# Onsager's bound, improved by the squares of the random-phase approximation: 6 electrons in 4 orbitals of [CH₂=N···CH₃···H]⁻ with C1 1.88 Å from N and 1.48 Å from H9

The reacting complex [CH₂=N···CH₃···H]⁻, with C1 1.88 Å from N and 1.48 Å from H9, in a straight line. We keep 6 electrons in 4 localized RHF/def2-SVP orbitals, and freeze the other 20. Filled in the mean field: 1 = sp(N), 2 = σ(C1–N), 3 = σ(C1–H9). Empty: 4 = σ*(N–C1–H9).

H = Σ h_pq E_pq + ½ Σ (pq|rs) (E_pq E_rs − δ_qr E_ps), where E_pq = a†_p↑ a_q↑ + a†_p↓ a_q↓. It is defined by these rounded integrals, in millihartree, with h_pq = h_qp and (pq|rs) = (qp|rs) = (rs|pq). Any others are zero.
h11 = −2433, h22 = −2324, h33 = −1460, h44 = −1389, h12 = −197, h13 = 26, h14 = −86, h23 = 98, h24 = −218, h34 = −168
(11|11) = 736, (11|22) = 537, (11|33) = 171, (11|44) = 299, (22|22) = 638, (22|33) = 215, (22|44) = 381, (33|33) = 526, (33|44) = 432, (44|44) = 532
(12|12) = 52, (13|13) = 1, (14|14) = 13, (23|23) = 9, (24|24) = 78, (34|34) = 108
(11|12) = 7, (11|13) = −5, (11|14) = 30, (11|23) = 5, (11|24) = 118, (11|34) = 51, (22|12) = 45, (22|13) = −3, (22|14) = 32, (22|23) = −7, (22|24) = 106, (22|34) = 72, (33|12) = 15, (33|13) = 9, (33|14) = −5, (33|23) = −3, (33|24) = −63, (33|34) = −62, (44|12) = 33, (44|13) = 4, (44|14) = 9, (44|23) = −29, (44|24) = −50, (44|34) = 58
(12|13) = 3, (12|14) = 22, (12|23) = −4, (12|24) = 4, (12|34) = 7, (13|14) = 1, (13|23) = 1, (13|24) = −1, (13|34) = −5, (14|24) = 12, (14|34) = 5, (23|24) = 15, (23|34) = −25, (24|34) = −7

Proved bounds are rounded outwards, the gaps between them come from the printed numbers, and a number after “at most” is rounded up. Means, estimates and other approximate numbers below are rounded one at a time, so a list of them can miss its exact total in the last digit, and one that shows as zero may just be small. The bounds and gains that are used to compare choices come from unrounded coefficients, so a proof with rounded ones can differ from them. Choices that are combined are tuned again together, so their gains do not simply add.

The aim is to bound the lowest energy E of 6 electrons from below, by writing H as nonnegative operators plus a one-electron operator. Write E12 for E_pq with p = 1 and q = 2, n1 = E11, T12 = E12 + E21 and |A|² = A†A.

## The repulsion as a sum of squares

Measure the densities from their mean-field values: δn1 = n1 − 2, δn2 = n2 − 2, δn3 = n3 − 2 and δn4 = n4. Let X_pq be δn_p for p = q and T_pq for p < q, and W = ½ Σ (pq|rs) X_pq X_rs, summed over p ≤ q and r ≤ s. Then H − W = Σ h_pq E_pq + J − S. Here J is the mean field's Hartree potential less its Hartree energy, and S = ½ Σ (pr|rq) E_pq is the self-interaction:
J = −7492 + 2888 n1 + 2780 n2 + 1824 n3 + 2224 n4 + 134 T12 + 2 T13 + 114 T14 − 10 T23 + 322 T24 + 122 T34
S = 401 n1 + 388.5 n2 + 322 n3 + 365.5 n4 + 32.5 T12 + 2.5 T13 + 19 T14 − 7 T23 + 26.5 T24 + 6 T34

Completing the square in each X in turn (a Cholesky factorization) writes W as a sum of squares of Hermitian operators, whose weights are all positive: δn1 368, δn2 123, δn3 227, δn4 50, T12 23, T13 0.27, T14 0.95, T23 0.56, T24 4.2, T34 4.6. Dropping W, as Onsager did, leaves
H ≥ −7492 + 54 n1 + 67.5 n2 + 42 n3 + 469.5 n4 − 95.5 T12 + 25.5 T13 + 9 T14 + 95 T23 + 77.5 T24 − 52 T34
A one-electron operator is least when the lowest eigenvectors of its matrix are filled with two electrons each. Its eigenvalues, rounded down, are −104.1, 71.7, 178.4 and 486.8, so E ≥ −7492 − 2·104.1 + 2·71.7 + 2·178.4 = −7200. Here and below, weights and slacks are shown rounded, but the weights' signs and the bounds on the eigenvalues were checked in exact arithmetic.

## A trial state

H is small enough to diagonalize numerically, so we use the ground state and its energy to choose a short trial state, allowing up to seven configurations and 26 determinants in all. For an upper bound, mix these configurations, where |2220⟩ means a†_1↑ a†_1↓ a†_2↑ a†_2↓ a†_3↑ a†_3↓ acting on the vacuum, and so on:
φ1 = |2220⟩
φ2 = |2202⟩
φ3 = |2022⟩
The determinant |2220⟩ has the energy −2·2433 − 2·2324 − 2·1460 + 736 + 638 + 526 + 4·537 + 4·171 + 4·215 − 2·52 − 2·1 − 2·9 = −6966. By the Slater–Condon rules, the lower triangle of ⟨φi|H + 6966|φj⟩ is
φ1: 0
φ2: 108, 1162
φ3: 78, 9, 1560
Take ψ = 20 φ1 − 2 φ2 − φ3. Then ⟨ψ|H + 6966|ψ⟩ = −5516 and ⟨ψ|ψ⟩ = 405, so E ≤ −6966 − 5516/405 ≤ −6979.6.

## Where the slack is

Dropping W treats every X as if it could stay at zero. But in |2220⟩ a transition density T_ia, from an orbital i to an emptier orbital a, has ⟨T_ia²⟩ = n_i − n_a, so the loss should be near ½ Σ (n_i − n_a)(ia|ia) = 13 + 78 + 108 = 199. The bounds are in fact about 220.4 apart, of which ⟨W⟩ in ψ is 175.0, and 45.4 is the one-electron operator's mean in ψ above its minimum.

## Squares that nearly vanish on the ground state

The de-excitation E_ia gives zero on the mean-field state, so a square built around it wastes little. With a little T_ia added, w E_ia + c T_ia = (w + c) E_ia + c E_ai has the form of an annihilation operator of the random-phase approximation. For any C = Σ c_pq X_pq and w > 0,
|w E_ia + C|²/w = w E_ai E_ia + ½ (T_ia C + C T_ia) + C²/w + ½ [E_ai − E_ia, C].
The two middle terms come out of W. The commutator is a one-electron operator, by [E_pq, E_rs] = δ_qr E_ps − δ_ps E_rq. The first term has to be paid for by the gap between the two orbitals' levels, which are the coefficients of n_i and n_a in the bound on H above. The operator E_ai E_ia is at most 2, and vanishes if a is empty or i is full, so for any split w = u + v with u, v ≥ 0,
2u (2 − n_i) + 2v n_a − w E_ai E_ia ≥ 0.
Subtracting this from H raises level i by 2u and lowers level a by 2v. For an estimate take C = c T_ia alone. It uses up the term ½ K T_ia² of W, where K = (ia|ia), when c + c²/w = K/2, and its commutator c (n_a − n_i) then gains c for each electron that i has more than a. The levels meet when 2w + 2c reaches their gap Δ, which gives c = KΔ/(2K + 2Δ).

| excitation i → a | K | Δ | c | w | estimated gain |
| --- | --- | --- | --- | --- | --- |
| 1 → 4 | 13 | 415.5 | 6.3 | 201 | 13 |
| 2 → 4 | 78 | 402 | 32.7 | 168 | 65 |
| 3 → 4 | 108 | 427.5 | 43 | 171 | 86 |

Excitations that share an orbital have to share its distance from the Fermi level, so begin with the best set that share none, leaving out any that gains under a tenth as much as the largest. That is 3 → 4 alone, for an estimated gain of 86. Once T_ia² is used up, W can stay positive only if its other terms with T_ia go too. So each further X_pq enters C with about (ia|pq)/(1 + 2c/w), less whatever any other squares already take of that coupling. Since all the levels have to fit around one Fermi level, we take w and its split into u and v from a numerical optimization of every coefficient, and then tune them to suit this rule for C.

For 3 → 4 take u = 140 and v = 0:
560 − 280 n3 − 140 E43E34 ≥ 0
|140 E34 + C34|²/140 ≥ 0, with C34 = 41.1 T34 + 32 δn1 + 45 δn2 − 39 δn3 + 36 δn4 + 4 T12 − 3 T13 + 3 T14 − 16 T23 − 4 T24
½ [E43 − E34, C34] = −41.1 n3 + 41.1 n4 − 1.5 T13 − 1.5 T14 + 2 T23 − 8 T24 − 37.5 T34

Subtract all these nonnegative operators from H. An exact Cholesky factorization confirms that what remains of W is still a sum of squares. Its terms in the T_ia² are roughly
6.4 T14² + 39 T24² + 0.83 T34²
Dropping it leaves
H ≥ −8052 + 54 n1 + 67.5 n2 + 363.1 n3 + 428.4 n4 − 95.5 T12 + 27 T13 + 10.5 T14 + 93 T23 + 85.5 T24 − 14.5 T34
Its eigenvalues, rounded down, are −62.5, 138.4, 388.3 and 448.5, so E ≥ −8052 − 2·62.5 + 2·138.4 + 2·388.3 = −7123.6.

The lower bound is at most 144.0 below the upper bound. Evaluating each nonnegative part in ψ shows where that slack lies.

| part | slack |
| --- | --- |
| the bound on E43E34 | 2.8 |
| the square for 3 → 4 | 9.5 |
| what remains of W | 87.9 |
| the one-electron part | 43.9 |
| rounding of the total and of the rows above | −0.1 |

## What to add next

- A square for another excitation takes its exchange integral out of W, but competes for the same gaps.
- The bound on E_ai E_ia is loose when both electrons have moved from i to a. Squares of pair operators can put that slack to use. A plain square leaves a loss of K − 2c = K²/(K + Δ), which is roughly twice the pair's true correlation energy, so they should win back about half of that.
- Any sum q of the δn is an integer, so q(q + 1) ≥ 0 and q(q − 1) ≥ 0. Subtracting a multiple of the first spends some of W to lower those orbitals' levels, and of the second to raise them, which can leave more room for u and v.
- A leftover term in T_ia lets the one-electron part mix i and a without paying any repulsion. Centring the squares on another density adds that density's potential, which can cancel the term.

With every coefficient optimized numerically, the inequalities used so far would give about −7120.3. The table has a selection of candidates. The last column is how much each candidate would add to that, optimized in the same way (computed, not proved).

| candidate | evidence | gain |
| --- | --- | --- |
| a square for 1 → 4 | what remains of W's T14² term is 13 in ψ, and level 4 is now 374 above level 1 | 22.5 |
| a square for 2 → 4 | what remains of W's T24² term is 69 in ψ, and level 4 is now 361 above level 2 | 79.6 |
| pair squares for 3 → 4 | ½ K²/(K + Δ) ≈ 10.9 | 4.6 |
| a downward shift of levels 3 and 4 | now at 363 and 428 | 0.0 |
| an upward shift of levels 3 and 4 | now at 363 and 428 | 2.8 |
| new centres | T24 has the coefficient 86, and level 4 is now 361 above level 2 | 21.2 |

Go through the best candidates in order of gain, keeping each that still adds enough to those already kept, up to three now and two more in a second and last round. What counts as enough is set afresh in each round, from its best gain and the distance to the upper bound. Take a square for 2 → 4 and a square for 1 → 4, for a bound of about −7024.9. We also tried new centres on top of the two taken, but the gain was only 10.0.

After that the others would add: pair squares for 3 → 4, 10.0; a downward shift of levels 3 and 4, 0.0; an upward shift of levels 3 and 4, 2.5; new centres, 10.0.

Take new centres and pair squares for 3 → 4 as well, for a bound of about −7005.6.

## The improved proof

Start again from Onsager's form of H, with new weights and with operators D in place of the C. The weights are found as before, and the D follow the same rule as the C. With that rule and the rounding, the proof can fall short of the optimized bound.

With the pair operator P_p = a_p↓ a_p↑, the bound on E_ai E_ia still holds after subtracting 2u |P_i†|² + 2v |P_a|². Put in their place 2u |P_i† + t P_a†|² + 2v |P_a + t P_i|², which nearly vanish if −t is near the amplitude for moving the pair from i to a. Since 2 (P_a†P_i + P_i†P_a) = T_ia² − 2 E_ai E_ia + n_a − n_i, 2|P_i|² ≤ n_i and 2|P_a†|² ≤ 2 − n_a, that gives
2u (2 − n_i) + 2v n_a + ½ s (T_ia² + n_a − n_i) + u t² (2 − n_a) + v t² n_i − w E_ai E_ia ≥ 0,
where s = 2 (u + v) t and w = u + v + s. We round u t² and v t² up.

For 3 → 4 take u = 114, v = 0 and s = 37, so that t ≈ 0.16:
462.2 − 246.5 n3 + 15.4 n4 + 18.5 T34² − 151 E43E34 ≥ 0
|151 E34 + D34|²/151 ≥ 0, with D34 = 29.6 T34 + 38.2 δn1 + 53 δn2 − 45.7 δn3 + 40.6 δn4 + 4.6 T12 − 3.6 T13 + 2.5 T14 − 17.7 T23 − 2.9 T24
½ [E43 − E34, D34] = −29.6 n3 + 29.6 n4 − 1.25 T13 − 1.8 T14 + 1.45 T23 − 8.85 T24 − 43.15 T34

For 2 → 4 take u = 107 and v = 0:
428 − 214 n2 − 107 E42E24 ≥ 0
|107 E24 + D24|²/107 ≥ 0, with D24 = 30.2 T24 + 75.2 δn1 + 67.8 δn2 − 41.4 δn3 − 31.5 δn4 + 1.6 T12 − 0.8 T13 + 4.8 T14 + 9.2 T23 − 2 T34
½ [E42 − E24, D24] = −30.2 n2 + 30.2 n4 − 2.4 T12 + 0.8 T14 + T23 + 49.65 T24 + 4.6 T34

For 1 → 4 take u = 89 and v = 0:
356 − 178 n1 − 89 E41E14 ≥ 0
|89 E14 + D14|²/89 ≥ 0, with D14 = 5.8 T14 + 19.4 δn1 + 21.3 δn2 + 0.2 δn3 + 9.3 δn4 + 19.2 T12 + 1.1 T13 − 0.2 T23 + 4 T24 + 1.5 T34
½ [E41 − E14, D14] = −5.8 n1 + 5.8 n4 − 2 T12 − 0.75 T13 + 5.05 T14 + 9.6 T24 + 0.55 T34

To recentre, replace each X by X − x in the D and in what remains of W, and each E_ia in its square by E_ia − x_ia/2. These squares stay nonnegative, and the commutators don't change. The x are tuned numerically along with the weights, and x_ia tends to have the opposite sign to the leftover coefficient of T_ia:
−0.08 for δn2, −0.06 for δn3, 0.12 for δn4, 0.04 for T12, 0.04 for T13, −0.02 for T14, −0.08 for T23, −0.08 for T24, 0.02 for T34
The old squares minus the new ones is linear in the X, and joins the one-electron part. It is Σ (pq|rs) x_pq (X_rs − ½ x_rs) + ½ Σ (w − 2s) x_ia (T_ia − ½ x_ia). That comes to
81.3692 − 26.68 n1 − 23.66 n2 + 8.18 n3 + 16.22 n4 + 1.36 T12 + 0.22 T13 − 2.27 T14 − 5.28 T23 − 22.68 T24 + 10.39 T34

Subtract all these nonnegative operators from H. An exact Cholesky factorization confirms that what remains of W is still a sum of squares. Its terms in the T_ia² are roughly
0.065 T14² + 0.041 T24² + 0.035 T34²
Dropping it leaves
H ≥ −8656.8308 + 211.12 n1 + 288.04 n2 + 326.28 n3 + 404.72 n4 − 89.74 T12 + 27.72 T13 + 2.68 T14 + 87.27 T23 + 4.42 T24 − 3.61 T34
Its eigenvalues, rounded down, are 124.6, 296.2, 404.3 and 404.8, so E ≥ −8656.8308 + 2·124.6 + 2·296.2 + 2·404.3 = −7006.6308.

The lower bound is at most 27.1 below the upper bound. Evaluating each nonnegative part in ψ shows where that slack lies.

| part | slack |
| --- | --- |
| the bound on E43E34 | 1.1 |
| the square for 3 → 4 | 4.2 |
| the bound on E42E24 | 0.5 |
| the square for 2 → 4 | 13.3 |
| the bound on E41E14 | 0.0 |
| the square for 1 → 4 | 1.2 |
| what remains of W | 3.9 |
| the one-electron part | 2.8 |
| rounding of the total and of the rows above | 0.1 |

## Result

So, rounding outwards, −7006.7 ≤ E ≤ −6979.6 is proved for this Hamiltonian. The window is 27.1 millihartree wide, against the 13.6 by which the upper bound lies below the mean-field determinant. Diagonalizing in floating point gives E ≈ −6980.4, which isn't part of the proof.

# The same method for one C–H σ bond and two lone pairs of [CH₂=N···CH₃···H]⁻ with C1 2.16 Å from N and 1.30 Å from H9

The reacting complex [CH₂=N···CH₃···H]⁻, with C1 2.16 Å from N and 1.30 Å from H9, in a straight line. We keep 6 electrons in 4 localized RHF/def2-SVP orbitals, and freeze the other 20. Filled in the mean field: 1 = sp(N), 2 = p(N), 3 = σ(C1–H9). Empty: 4 = σ*(C1–H9). The exchange integrals (pq|pq) listed below are rounded up, to keep the repulsion positive.

H = Σ h_pq E_pq + ½ Σ (pq|rs) (E_pq E_rs − δ_qr E_ps), where E_pq = a†_p↑ a_q↑ + a†_p↓ a_q↓. It is defined by these rounded integrals, in units of 10 millihartree, with h_pq = h_qp and (pq|rs) = (qp|rs) = (rs|pq). Any others are zero.
h11 = −252, h22 = −212, h33 = −163, h44 = −120, h12 = −4, h13 = 6, h14 = −12, h23 = 6, h24 = −11, h34 = −14
(11|11) = 73, (11|22) = 57, (11|33) = 19, (11|44) = 25, (22|22) = 60, (22|33) = 18, (22|44) = 24, (33|33) = 59, (33|44) = 54, (44|44) = 57
(12|12) = 9, (13|13) = 1, (14|14) = 2, (23|23) = 1, (24|24) = 3, (34|34) = 15
(11|13) = −1, (11|14) = 7, (11|23) = −1, (11|24) = 6, (11|34) = 4, (22|13) = −1, (22|14) = 5, (22|23) = −1, (22|24) = 7, (22|34) = 4, (33|12) = 2, (33|13) = 1, (33|14) = −3, (33|24) = −4, (33|34) = −3, (44|12) = 3, (44|14) = −2, (44|23) = −1, (44|24) = −4, (44|34) = 3
(12|14) = 1, (12|34) = 1, (13|34) = −1, (14|24) = 1, (23|34) = −2

The aim is to bound the lowest energy E of 6 electrons from below, by writing H as nonnegative operators plus a one-electron operator.

## The repulsion as a sum of squares

Measure the densities from their mean-field values: δn1 = n1 − 2, δn2 = n2 − 2, δn3 = n3 − 2 and δn4 = n4. Then H − W = Σ h_pq E_pq + J − S.
J = −760 + 298 n1 + 270 n2 + 192 n3 + 206 n4 + 4 T12 − 2 T13 + 18 T14 − 4 T23 + 18 T24 + 10 T34
S = 42.5 n1 + 36.5 n2 + 38 n3 + 38.5 n4 + 0.5 T12 + 2 T14 − 0.5 T23 + T24

Completing the square in each X in turn (a Cholesky factorization) writes W as a sum of squares of Hermitian operators, whose weights are all positive: δn1 37, δn2 7.7, δn3 27, δn4 3.3, T12 4.3, T13 0.43, T14 0.35, T23 0.42, T24 0.54, T34 4.1. Dropping W, as Onsager did, leaves
H ≥ −760 + 3.5 n1 + 21.5 n2 − 9 n3 + 47.5 n4 − 0.5 T12 + 4 T13 + 4 T14 + 2.5 T23 + 6 T24 − 4 T34
Its eigenvalues, rounded down, are −10.89, 4.5, 20.58 and 49.29, so E ≥ −760 − 2·10.89 + 2·4.5 + 2·20.58 = −731.62.

## A trial state

H is small enough to diagonalize numerically, so we use the ground state and its energy to choose a short trial state, allowing up to seven configurations and 26 determinants in all. For an upper bound, mix these configurations, where |22↑↓⟩ means a†_1↑ a†_1↓ a†_2↑ a†_2↓ a†_3↑ a†_4↓ acting on the vacuum, and so on:
φ1 = |2220⟩
φ2 = |2202⟩
φ3 = |22↑↓⟩ − |22↓↑⟩
φ4 = |2022⟩
The determinant |2220⟩ has the energy −2·252 − 2·212 − 2·163 + 73 + 60 + 59 + 4·57 + 4·19 + 4·18 − 2·9 − 2·1 − 2·1 = −708. By the Slater–Condon rules, the lower triangle of ⟨φi|H + 708|φj⟩ is
φ1: 0
φ2: 15, 126
φ3: −2, 10, 148
φ4: 3, 1, 0, 183
Take ψ = 50 φ1 − 6 φ2 + φ3 − φ4. Then ⟨ψ|H + 708|ψ⟩ = −4741 and ⟨ψ|ψ⟩ = 2539, so E ≤ −708 − 4741/2539 ≤ −709.86.

## Where the slack is

Dropping W treats every X as if it could stay at zero. But in |2220⟩ a transition density T_ia, from an orbital i to an emptier orbital a, has ⟨T_ia²⟩ = n_i − n_a, so the loss should be near ½ Σ (n_i − n_a)(ia|ia) = 2 + 3 + 15 = 20. The bounds are in fact about 21.76 apart, of which ⟨W⟩ in ψ is 16.74, and 5.01 is the one-electron operator's mean in ψ above its minimum. Rounding accounts for the remaining 0.01.

## Squares that nearly vanish on the ground state

| excitation i → a | K | Δ | c | w | estimated gain |
| --- | --- | --- | --- | --- | --- |
| 1 → 4 | 2 | 44 | 0.96 | 21.0 | 1.9 |
| 2 → 4 | 3 | 26 | 1.34 | 11.7 | 2.7 |
| 3 → 4 | 15 | 56.5 | 5.93 | 22.3 | 11.9 |

Excitations that share an orbital have to share its distance from the Fermi level, so begin with the best set that share none, leaving out any that gains under a tenth as much as the largest. That is 3 → 4 alone, for an estimated gain of 11.9. Once T_ia² is used up, W can stay positive only if its other terms with T_ia go too. So each further X_pq enters C with about (ia|pq)/(1 + 2c/w), less whatever any other squares already take of that coupling.

For 3 → 4 take u = 20 and v = 0:
80 − 40 n3 − 20 E43E34 ≥ 0
|20 E34 + C34|²/20 ≥ 0, with C34 = 5.8 T34 + 2.5 δn1 + 2.5 δn2 − 1.9 δn3 + 1.9 δn4 + 0.6 T12 − 0.6 T13 − 1.3 T23
½ [E43 − E34, C34] = −5.8 n3 + 5.8 n4 − 0.3 T14 − 0.65 T24 − 1.9 T34

Subtract all these nonnegative operators from H. An exact Cholesky factorization confirms that what remains of W is still a sum of squares. Its terms in the T_ia² are roughly
1.0 T14² + 1.5 T24² + 0.018 T34²
Dropping it leaves
H ≥ −840 + 3.5 n1 + 21.5 n2 + 36.8 n3 + 41.7 n4 − 0.5 T12 + 4 T13 + 4.3 T14 + 2.5 T23 + 6.65 T24 − 2.1 T34
Its eigenvalues, rounded down, are 2.36, 19.33, 37.59 and 44.2, so E ≥ −840 + 2·2.36 + 2·19.33 + 2·37.59 = −721.44.

The lower bound is at most 11.58 below the upper bound.

| part | slack |
| --- | --- |
| the bound on E43E34 | 0.57 |
| the square for 3 → 4 | 0.84 |
| what remains of W | 5.11 |
| the one-electron part | 5.05 |
| rounding of the total and of the rows above | 0.01 |

## What to add next

With every coefficient optimized numerically, the inequalities used so far would give about −721.27. The table has a selection of candidates. The last column is how much each candidate would add to that, optimized in the same way (computed, not proved).

| candidate | evidence | gain |
| --- | --- | --- |
| a square for 1 → 4 | what remains of W's T14² term is 2.0 in ψ, and level 4 is now 38.2 above level 1 | 3.18 |
| a square for 2 → 4 | what remains of W's T24² term is 2.8 in ψ, and level 4 is now 20.2 above level 2 | 5.35 |
| pair squares for 3 → 4 | ½ K²/(K + Δ) ≈ 1.57 | 1.17 |
| a downward shift of levels 3 and 4 | now at 36.8 and 41.7 | 0.00 |
| an upward shift of levels 3 and 4 | now at 36.8 and 41.7 | 0.89 |
| new centres | T24 has the coefficient 6.7, and level 4 is now 20.2 above level 2 | 2.56 |

Take a square for 2 → 4, a square for 1 → 4 and new centres, for a bound of about −712.22.

After that the others would add: pair squares for 3 → 4, 1.22; a downward shift of levels 3 and 4, 0.00; an upward shift of levels 3 and 4, 0.37.

Take pair squares for 3 → 4 and an upward shift of levels 3 and 4 as well, for a bound of about −710.63.

## The improved proof

Start again from Onsager's form of H, with new weights and with operators D in place of the C.

For 3 → 4 take u = 19.7, v = 0 and s = 5.5, so that t ≈ 0.14:
79.58 − 42.15 n3 + 2.36 n4 + 2.75 T34² − 25.2 E43E34 ≥ 0
|25.2 E34 + D34|²/25.2 ≥ 0, with D34 = 4.08 T34 + 3.02 δn1 + 3.02 δn2 − 2.27 δn3 + 2.27 δn4 + 0.76 T12 − 0.76 T13 − 1.51 T23
½ [E43 − E34, D34] = −4.08 n3 + 4.08 n4 − 0.38 T14 − 0.755 T24 − 2.27 T34

For 2 → 4 take u = 16.2 and v = 0:
64.8 − 32.4 n2 − 16.2 E42E24 ≥ 0
|16.2 E24 + D24|²/16.2 ≥ 0, with D24 = 1.37 T24 + 4.88 δn1 + 5.81 δn2 − 3.31 δn3 − 3.35 δn4 − 0.04 T12 + 0.39 T14
½ [E42 − E24, D24] = −1.37 n2 + 1.37 n4 − 0.195 T12 − 0.02 T14 + 4.58 T24

For 1 → 4 take u = 20.6 and v = 0:
82.4 − 41.2 n1 − 20.6 E41E14 ≥ 0
|20.6 E14 + D14|²/20.6 ≥ 0, with D14 = 0.94 T14 + 6.2 δn1 + 4.32 δn2 − 2.6 δn3 − 1.68 δn4 + 0.92 T12 + 0.5 T24
½ [E41 − E14, D14] = −0.94 n1 + 0.94 n4 − 0.25 T12 + 3.94 T14 + 0.46 T24

To shift the levels take
19.8(δn3 + δn4)(δn3 + δn4 − 1) ≥ 0

To recentre, replace each X by X − x in the D and in what remains of W, and each E_ia in its square by E_ia − x_ia/2. The x are tuned numerically along with the weights, and x_ia tends to have the opposite sign to the leftover coefficient of T_ia:
−0.02 for δn2, −0.04 for δn3, 0.06 for δn4, −0.02 for T13, −0.04 for T14, −0.04 for T23, −0.1 for T24, 0.06 for T34
The old squares minus the new ones is linear in the X, and joins the one-electron part. It is Σ (pq|rs) x_pq (X_rs − ½ x_rs) + ½ Σ (w − 2s) x_ia (T_ia − ½ x_ia), less 2λ q(x)(q − ½ q(x)) for each shift λ q(q ± 1), where q(x) is q at X = x. That comes to
3.8568 − 0.98 n1 − 1.08 n2 + 0.048 n3 + 0.688 n4 + 0.12 T12 − 0.1 T13 − 0.692 T14 − 0.2 T23 − 1.37 T24 + 1.646 T34

Subtract all these nonnegative operators from H. An exact Cholesky factorization confirms that what remains of W is still a sum of squares. Its terms in the T_ia² are roughly
0.0077 T14² + 0.0020 T24² + 0.0094 T34²
Dropping it leaves
H ≥ −1022.5232 + 44.66 n1 + 54.19 n2 + 57.078 n3 + 59.238 n4 + 0.065 T12 + 3.9 T13 − 0.232 T14 + 2.3 T23 + 0.345 T24 − 0.084 T34
Its eigenvalues, rounded down, are 43.5, 53.2, 59.19 and 59.26, so E ≥ −1022.5232 + 2·43.5 + 2·53.2 + 2·59.19 = −710.7432.

The lower bound is at most 0.89 below the upper bound.

| part | slack |
| --- | --- |
| the bound on E43E34 | 0.03 |
| the square for 3 → 4 | 0.06 |
| the bound on E42E24 | 0.01 |
| the square for 2 → 4 | 0.23 |
| the bound on E41E14 | 0.00 |
| the square for 1 → 4 | 0.13 |
| 19.8(δn3 + δn4)(δn3 + δn4 − 1) | 0.02 |
| what remains of W | 0.26 |
| the one-electron part | 0.14 |
| rounding of the total and of the rows above | 0.01 |

## Result

So, rounding outwards, −710.75 ≤ E ≤ −709.86 is proved for this Hamiltonian. The window is 0.89 wide (about 8.9 millihartree), against the 1.86 by which the upper bound lies below the mean-field determinant. Diagonalizing in floating point gives E ≈ −709.93, which isn't part of the proof.

# The same method for one C–H σ bond and two lone pairs of [CH₂=N···CH₃···H]⁻ with C1 3.65 Å from N and 1.11 Å from H9

The reacting complex [CH₂=N···CH₃···H]⁻, with C1 3.65 Å from N and 1.11 Å from H9, in a straight line. We keep 6 electrons in 4 localized RHF/def2-SVP orbitals, and freeze the other 20. Filled in the mean field: 1 = sp(N), 2 = p(N), 3 = σ(C1–H9). Empty: 4 = σ*(C1–H9). The exchange integrals (pq|pq) listed below are rounded up, to keep the repulsion positive.

H = Σ h_pq E_pq + ½ Σ (pq|rs) (E_pq E_rs − δ_qr E_ps), where E_pq = a†_p↑ a_q↑ + a†_p↓ a_q↓. It is defined by these rounded integrals, in units of 10 millihartree, with h_pq = h_qp and (pq|rs) = (qp|rs) = (rs|pq). Any others are zero.
h11 = −236, h22 = −199, h33 = −167, h44 = −86, h12 = −2, h14 = −2, h24 = −3, h34 = −5
(11|11) = 73, (11|22) = 58, (11|33) = 12, (11|44) = 13, (22|22) = 61, (22|33) = 12, (22|44) = 13, (33|33) = 68, (33|44) = 62, (44|44) = 62
(12|12) = 8, (14|14) = 1, (24|24) = 1, (34|34) = 16
(11|14) = 1, (11|24) = 2, (11|34) = 2, (22|14) = 1, (22|24) = 2, (22|34) = 2, (33|12) = 1, (33|24) = −1, (33|34) = −1, (44|12) = 1, (44|24) = −1

The aim is to bound the lowest energy E of 6 electrons from below, by writing H as nonnegative operators plus a one-electron operator.

## The repulsion as a sum of squares

Measure the densities from their mean-field values: δn1 = n1 − 2, δn2 = n2 − 2, δn3 = n3 − 2 and δn4 = n4. Then H − W = Σ h_pq E_pq + J − S.
J = −732 + 286 n1 + 262 n2 + 184 n3 + 176 n4 + 2 T12 + 4 T14 + 6 T24 + 6 T34
S = 41 n1 + 35 n2 + 42 n3 + 40 n4 + 0.5 T14 + 0.5 T24 − 0.5 T34

Completing the square in each X in turn (a Cholesky factorization) writes W as a sum of squares of Hermitian operators, whose weights are all positive: δn1 37, δn2 7.5, δn3 33, δn4 2.7, T12 4.0, T14 0.49, T24 0.45, T34 7.9. Dropping W, as Onsager did, leaves
H ≥ −732 + 9 n1 + 28 n2 − 25 n3 + 50 n4 + 1.5 T14 + 2.5 T24 + 1.5 T34
Its eigenvalues, rounded down, are −25.04, 8.94, 27.72 and 50.36, so E ≥ −732 − 2·25.04 + 2·8.94 + 2·27.72 = −708.76.

## A trial state

H is small enough to diagonalize numerically, so we use the ground state and its energy to choose a short trial state, allowing up to seven configurations and 26 determinants in all. For an upper bound, mix these configurations, where |22↑↓⟩ means a†_1↑ a†_1↓ a†_2↑ a†_2↓ a†_3↑ a†_4↓ acting on the vacuum, and so on:
φ1 = |2220⟩
φ2 = |2202⟩
φ3 = |22↑↓⟩ − |22↓↑⟩
The determinant |2220⟩ has the energy −2·236 − 2·199 − 2·167 + 73 + 61 + 68 + 4·58 + 4·12 + 4·12 − 2·8 = −690. By the Slater–Condon rules, the lower triangle of ⟨φi|H + 690|φj⟩ is
φ1: 0
φ2: 16, 160
φ3: 4, 6, 186
Take ψ = 50 φ1 − 5 φ2 − φ3. Then ⟨ψ|H + 690|ψ⟩ = −4154 and ⟨ψ|ψ⟩ = 2527, so E ≤ −690 − 4154/2527 ≤ −691.64.

## Where the slack is

Dropping W treats every X as if it could stay at zero. But in |2220⟩ a transition density T_ia, from an orbital i to an emptier orbital a, has ⟨T_ia²⟩ = n_i − n_a, so the loss should be near ½ Σ (n_i − n_a)(ia|ia) = 1 + 1 + 16 = 18. The bounds are in fact about 17.12 apart, of which ⟨W⟩ in ψ is 14.92, and 2.20 is the one-electron operator's mean in ψ above its minimum.

## Squares that nearly vanish on the ground state

| excitation i → a | K | Δ | c | w | estimated gain |
| --- | --- | --- | --- | --- | --- |
| 1 → 4 | 1 | 41 | 0.5 | 20.0 | 1.0 |
| 2 → 4 | 1 | 22 | 0.5 | 10.5 | 1.0 |
| 3 → 4 | 16 | 75 | 6.6 | 30.9 | 13.2 |

Excitations that share an orbital have to share its distance from the Fermi level, so begin with the best set that share none, leaving out any that gains under a tenth as much as the largest. That is 3 → 4 alone, for an estimated gain of 13.2. Once T_ia² is used up, W can stay positive only if its other terms with T_ia go too. So each further X_pq enters C with about (ia|pq)/(1 + 2c/w), less whatever any other squares already take of that coupling.

For 3 → 4 take u = 25 and v = 0:
100 − 50 n3 − 25 E43E34 ≥ 0
|25 E34 + C34|²/25 ≥ 0, with C34 = 6.37 T34 + 1.3 δn1 + 1.3 δn2 − 0.7 δn3
½ [E43 − E34, C34] = −6.37 n3 + 6.37 n4 − 0.35 T34

Subtract all these nonnegative operators from H. An exact Cholesky factorization confirms that what remains of W is still a sum of squares. Its terms in the T_ia² are roughly
0.50 T14² + 0.50 T24² + 0.0069 T34²
Dropping it leaves
H ≥ −832 + 9 n1 + 28 n2 + 31.37 n3 + 43.63 n4 + 1.5 T14 + 2.5 T24 + 1.85 T34
Its eigenvalues, rounded down, are 8.93, 27.59, 31.13 and 44.34, so E ≥ −832 + 2·8.93 + 2·27.59 + 2·31.13 = −696.7.

The lower bound is at most 5.06 below the upper bound.

| part | slack |
| --- | --- |
| the bound on E43E34 | 0.49 |
| the square for 3 → 4 | 0.89 |
| what remains of W | 2.11 |
| the one-electron part | 1.56 |
| rounding of the total and of the rows above | 0.01 |

## What to add next

With every coefficient optimized numerically, the inequalities used so far would give about −696.58. The table has a selection of candidates. The last column is how much each candidate would add to that, optimized in the same way (computed, not proved).

| candidate | evidence | gain |
| --- | --- | --- |
| a square for 1 → 4 | what remains of W's T14² term is 1.0 in ψ, and level 4 is now 34.6 above level 1 | 1.15 |
| a square for 2 → 4 | what remains of W's T24² term is 1.0 in ψ, and level 4 is now 15.6 above level 2 | 1.61 |
| pair squares for 3 → 4 | ½ K²/(K + Δ) ≈ 1.41 | 1.18 |
| a downward shift of levels 3 and 4 | now at 31.4 and 43.6 | 0.00 |
| an upward shift of levels 3 and 4 | now at 31.4 and 43.6 | 0.53 |
| new centres | T24 has the coefficient 2.5, and level 4 is now 15.6 above level 2 | 1.06 |

Take a square for 2 → 4, pair squares for 3 → 4 and a square for 1 → 4, for a bound of about −692.71.

After that the others would add: a downward shift of levels 3 and 4, 0.00; an upward shift of levels 3 and 4, 0.03; new centres, 0.78.

Take new centres as well, for a bound of about −691.93.

## The improved proof

Start again from Onsager's form of H, with new weights and with operators D in place of the C.

For 3 → 4 take u = 28.8, v = 0 and s = 6, so that t ≈ 0.10:
115.84 − 60.6 n3 + 2.68 n4 + 3 T34² − 34.8 E43E34 ≥ 0
|34.8 E34 + D34|²/34.8 ≥ 0, with D34 = 4.43 T34 + 1.6 δn1 + 1.6 δn2 − 0.8 δn3
½ [E43 − E34, D34] = −4.43 n3 + 4.43 n4 − 0.4 T34

For 2 → 4 take u = 7.2 and v = 0:
28.8 − 14.4 n2 − 7.2 E42E24 ≥ 0
|7.2 E24 + D24|²/7.2 ≥ 0, with D24 = 0.46 T24 + 1.8 δn1 + 1.8 δn2 − 0.9 δn3 − 0.9 δn4
½ [E42 − E24, D24] = −0.46 n2 + 0.46 n4 + 1.35 T24

For 1 → 4 take u = 16.7 and v = 0:
66.8 − 33.4 n1 − 16.7 E41E14 ≥ 0
|16.7 E14 + D14|²/16.7 ≥ 0, with D14 = 0.48 T14 + 0.9 δn1 + 0.9 δn2
½ [E41 − E14, D14] = −0.48 n1 + 0.48 n4 + 0.45 T14

To recentre, replace each X by X − x in the D and in what remains of W, and each E_ia in its square by E_ia − x_ia/2. The x are tuned numerically along with the weights, and x_ia tends to have the opposite sign to the leftover coefficient of T_ia:
−0.02 for δn3, 0.04 for δn4, −0.1 for T14, −0.24 for T24, −0.06 for T34
The old squares minus the new ones is linear in the X, and joins the one-electron part. It is Σ (pq|rs) x_pq (X_rs − ½ x_rs) + ½ Σ (w − 2s) x_ia (T_ia − ½ x_ia). That comes to
−1.40575 − 0.42 n1 − 0.42 n2 + 1.42 n3 + 1.48 n4 + 0.02 T12 − 0.935 T14 − 1.124 T24 − 1.624 T34

Subtract all these nonnegative operators from H. An exact Cholesky factorization confirms that what remains of W is still a sum of squares. Its terms in the T_ia² are roughly
0.0062 T14² + 0.011 T24² + 0.0061 T34²
Dropping it leaves
H ≥ −944.84575 + 42.46 n1 + 42.44 n2 + 41.45 n3 + 43.43 n4 + 0.02 T12 + 0.115 T14 + 0.026 T24 + 0.276 T34
Its eigenvalues, rounded down, are 41.41, 42.42, 42.46 and 43.48, so E ≥ −944.84575 + 2·41.41 + 2·42.42 + 2·42.46 = −692.26575.

The lower bound is at most 0.63 below the upper bound.

| part | slack |
| --- | --- |
| the bound on E43E34 | 0.02 |
| the square for 3 → 4 | 0.02 |
| the bound on E42E24 | 0.00 |
| the square for 2 → 4 | 0.19 |
| the bound on E41E14 | 0.00 |
| the square for 1 → 4 | 0.07 |
| what remains of W | 0.18 |
| the one-electron part | 0.14 |
| rounding of the total and of the rows above | 0.01 |

## Result

So, rounding outwards, −692.27 ≤ E ≤ −691.64 is proved for this Hamiltonian. The window is 0.63 wide (about 6.3 millihartree), against the 1.64 by which the upper bound lies below the mean-field determinant. Diagonalizing in floating point gives E ≈ −691.70, which isn't part of the proof.